Two strictly correlated electrons in a Gaussian dot with a Gaussian core

In the continuous plane, two electrons have a density ρ that is the sum of a part ∝ exp(−r²), holding 0.8, and a part ∝ exp(−r²/25), holding 1.2. Pairs at distance d repel with w = 1/d. V is the least mean repulsion of any plan, a joint distribution of the two positions with density ρ.

Bounds on the repulsion are rounded outwards (lower ones down, upper ones up). Gaps come from the printed numbers.

The distance is at most r₁ + r₂, with equality on opposite sides of the centre. Its mean is therefore at most ∫rρ ≈ 0.8·0.8862 + 1.2·4.431 ≈ 6.026, and as w is falling and convex, V ≥ w(∫rρ) ≥ 0.165. Placing the second electron at −r₁ gives V ≤ ∫ρ/(4r) ≤ 0.461. Convexity also makes it best to match small radii with large ones, since swapping partners brings two distances closer together whenever one pair has both larger radii. With N(r) the mean number within r, the optimal plan has N(r₁) = t and N(r₂) = 2 − t, for t uniform in (0, 1). The two radii meet at r = 2.18.

To bound its energy, cut t into K equal slices. Since w is convex, a pair's mean repulsion in a slice is at least w at its mean distance (Jensen), and at most the chord of w there, drawn across all distances that the positions' ranges allow (w at the least, if they are unbounded). For K = 5, with the chords from unrounded radii:
t | inner radius | outer radius | mean distance | repulsion ≥ | ≤
0 to 0.2 | 0 to 0.516 | 6.69 to ∞ | 0.3356 + 8.244 | 0.1165 | 0.1495
0.2 to 0.4 | 0.516 to 0.789 | 5.24 to 6.69 | 0.6547 + 5.913 | 0.1522 | 0.1549
0.4 to 0.6 | 0.789 to 1.07 | 4.16 to 5.24 | 0.9263 + 4.686 | 0.1781 | 0.1809
0.6 to 0.8 | 1.07 to 1.45 | 3.18 to 4.16 | 1.25 + 3.67 | 0.2032 | 0.2073
0.8 to 1 | 1.45 to 2.18 | 2.18 to 3.18 | 1.770 + 2.683 | 0.2245 | 0.2333

Averaging over the slices, with the last upper bound standing for V in gap/V:
K | V ≥ | V ≤ | gap/V | time
1 | 0.165 | 0.460 | 168% | <0.01 s
2 | 0.172 | 0.228 | 32% | <0.01 s
5 | 0.17490 | 0.18518 | 5.9% | 0.01 s
20 | 0.17552 | 0.17657 | 0.60% | 0.03 s
100 | 0.175589 | 0.175689 | 0.057% | 0.1 s
500 | 0.1755948 | 0.1756069 | 0.0069% | 0.7 s

The dual certificate is the Kantorovich potential u, with u′(r) = w′(r + f), where f is the partner's radius, and u(∞) = 0. Then u(r₁) + u(r₂) − w(d) is greatest on the plan, where it equals 0.379, so V = ∫ρu − 0.379. Uncertified values:
r | N(r) | f | w(r + f) | u(r) | u(f)
0.11 | 0.010 | 10.9 | 0.091 | 0.378 | 0.091
0.25 | 0.051 | 8.87 | 0.110 | 0.377 | 0.112
0.44 | 0.150 | 7.21 | 0.131 | 0.374 | 0.136
0.66 | 0.303 | 5.86 | 0.153 | 0.369 | 0.163
0.86 | 0.453 | 4.93 | 0.173 | 0.364 | 0.187
1.1 | 0.618 | 4.07 | 0.193 | 0.356 | 0.216
1.3 | 0.731 | 3.52 | 0.207 | 0.348 | 0.238
1.7 | 0.887 | 2.75 | 0.225 | 0.329 | 0.274
2.4 | 1.044 | 1.97 | 0.229 | 0.292 | 0.315
3.7 | 1.306 | 1.23 | 0.203 | 0.231 | 0.351
5.2 | 1.593 | 0.798 | 0.167 | 0.180 | 0.366
7.2 | 1.849 | 0.441 | 0.131 | 0.136 | 0.374